Stretching zero-point energy of methacrylic acid

Consider the 6 bonds to hydrogen of methacrylic acid (SMILES C=C(C)C(=O)O), with the dihedrals O(terminal)–C–C–C(also bonded to H and H) near 180° and O–C–O–H near 0°, leaving out all other motion: 1 is C–H (1.094 Å, a = 1.91 Å⁻¹); 2 is C–H (1.091 Å, a = 1.9 Å⁻¹); 3 is C–H (1.099 Å, a = 1.93 Å⁻¹); 4 and 5 are C–H (1.102 Å, a = 1.94 Å⁻¹); 6 is O–H (0.972 Å, a = 2.32 Å⁻¹). With Δrᵢ a bond's extension and aᵢ its Morse parameter, let xᵢ = aᵢΔrᵢ ∈ ℝ, pᵢ = −i∂/∂xᵢ and yᵢ = 1 − exp(−xᵢ). Wilson's kinetic matrix and B3LYP/def2-SVP force constants, rounded and without couplings under 0.4%, give symmetric matrices g and f. In cm⁻¹, H = p·gp + y·fy, with

p·gp = 66.1p₁² + 65.5p₂² + 67.5p₃² + 68.2(p₄² + p₅²) + 95.7p₆² − 4.7p₁p₂ − 3.4(p₃p₄ + p₃p₅) − 2.9p₄p₅,
y·fy = 38600y₁² + 39900y₂² + 36300y₃² + 35300(y₄² + y₅²) + 37300y₆² + 480y₄y₅.

Bound its lowest eigenvalue E. All claims are about this model, not about experiment.

Bounds, including any figure marked "at least", are rounded outwards (lower ones down, upper ones up); within lower bounds, ε and d·η/2 are rounded up, and the bonds' energies down. The percentages below come from the printed numbers.

Uncoupled, each bond would be a Morse oscillator with energy √(gᵢᵢfᵢᵢ) − gᵢᵢ/4, in all 1580.804 + 1600.242 + 1548.452 + 2·1534.549 + 1865.416 = 9664.012. Since |2gᵢⱼpᵢpⱼ| ≤ ε(gᵢᵢpᵢ² + gⱼⱼpⱼ²) for ε = |gᵢⱼ|/√(gᵢᵢgⱼⱼ), and likewise for f, paying for the cross terms leaves the shares (0.964, 0.964, 0.948, 0.952, 0.952, 1) of the gᵢᵢ and (1, 1, 1, 0.993, 0.993, 1) of the fᵢᵢ. So E ≥ 1552.38 + 1571.46 + 1508.08 + 2·1492.36 + 1865.41 = 9482.05, and with one quantum in bond 4 the next level is at least 12369.39.

Completing a square with any vector field F(x) gives p·gp ≥ div F − F·g⁻¹F. Take F = N(y − η) for a matrix N with diagonal d, so that div F = Σdᵢ(1 − yᵢ), and put η = f⁻¹d/2. What remains is a quadratic form, and

E ≥ tr N − d·η/2 whenever f − Nᵀg⁻¹N ⪰ 0.

For N = diag(1568.4, 1587.6, 1525.7, 1520.3, 1520.3, 1889.3) that matrix has the pivots 1340, 1.64, 1770, 938, 3.26, 1.62, and E ≥ 9611.6 − 104.20. The choice N = √(gf) makes the matrix vanish. Its trace is half the sum of the harmonic frequencies 3044.0, 3125.3, 3152.9, 3166.1, 3274.0, 3778.7, which before their rounding is at least 9770.4965. It has d = (1597.07, 1616.36, 1565.08, 1551.32, 1551.32, 1889.34) and η = (0.0207, 0.0203, 0.0216, 0.0218, 0.0218, 0.0253), whose unrounded values give d·η/2 ≤ 107.5418.

From above, take the product of exp(−bᵢ(1 − mᵢ)xᵢ + bᵢyᵢ), with b = (24.17, 24.68, 23.19, 22.75, 22.75, 19.74) and means ⟨y⟩ = m = (0.0207, 0.0203, 0.0216, 0.0218, 0.0218, 0.0253). Its energy is 4778.29 (kinetic) + 4778.38 (variances) + 107.57 (m·fm). Ritz's method multiplies it by polynomials in y. Each distance below is to the best opposite bound, 9662.964221 or 9662.964223, relative to the anharmonic correction 107.5418.

method | bound | distance | time
N diagonal | ≥ 9507.40 | 145% | 30 ms
N on bonds that meet (14 entries) | ≥ 9662.9547 | 0.0089% | 30 ms
N full (36 entries) | ≥ 9662.9547 | 0.0089% | 7 ms
degree 0 (1 function) | ≤ 9664.3 | 1.2% | 30 ms
degree 2 (28 functions) | ≤ 9662.983 | 0.017% | 40 ms
degree 4 (210 functions) | ≤ 9662.964249 | 2.6×10⁻⁵% | 50 ms
degree 6 (924 functions) | ≤ 9662.964223 | 1.9×10⁻⁶% | 60 ms

Temple's inequality, with the variance 0.001616 at degree 6 and the next level's bound 12369.39, gives E ≥ 9662.964221. That beats the full N. So 9662.964221 ≤ E ≤ 9662.964223 for methacrylic acid, and the uncoupled value is too high by at least 1.0.

Forcing some entries of N to zero, and maximizing its trace again, shows what the 5 kinds of pair with the largest |NᵢⱼNⱼᵢ| are worth; the loss is the fall in the lower bound. Couplings are relative to the geometric mean of the diagonal, and the correlation of the y's is the Ritz state's.

pairs | bonds | in g | in f | correlation | loss
(1,2) | C–H, C–H | −0.036 | 0 | −0.018 | 56
(3,4) (3,5) | C–H, C–H | −0.025 | 0 | −0.012 | 54
(4,5) | C–H, C–H | −0.021 | 0.007 | −0.014 | 22
(1,3) | C–H, C–H | 0 | 0 | 0.000 | <0.3
(1,4) (1,5) | C–H, C–H | 0 | 0 | −1×10⁻¹¹ | <0.3

For other masses, recalculate the full N, and the Ritz value at degree 6 with b and m adapted to the new g. A deuteron on bond 1 makes g₁₁ = 35.61 and 9245.369 ≤ E ≤ 9245.381. A deuteron on bond 2 makes g₂₂ = 35.33 and 9240.884 ≤ E ≤ 9240.896. A deuteron on bond 3 makes g₃₃ = 36.37 and 9254.140 ≤ E ≤ 9254.152. A deuteron on bond 4 makes g₄₄ = 36.75 and 9257.879 ≤ E ≤ 9257.891. A deuteron on bond 6 makes g₆₆ = 50.72 and 9160.3062 ≤ E ≤ 9160.3157. In this model deuterium therefore prefers bond 6 (O–H), by at least 80 cm⁻¹.

Gaps and ratios use the printed bounds unless stated. Intermediate decimals and uncertified values are each rounded from full precision. The final lower bound is from Temple's inequality.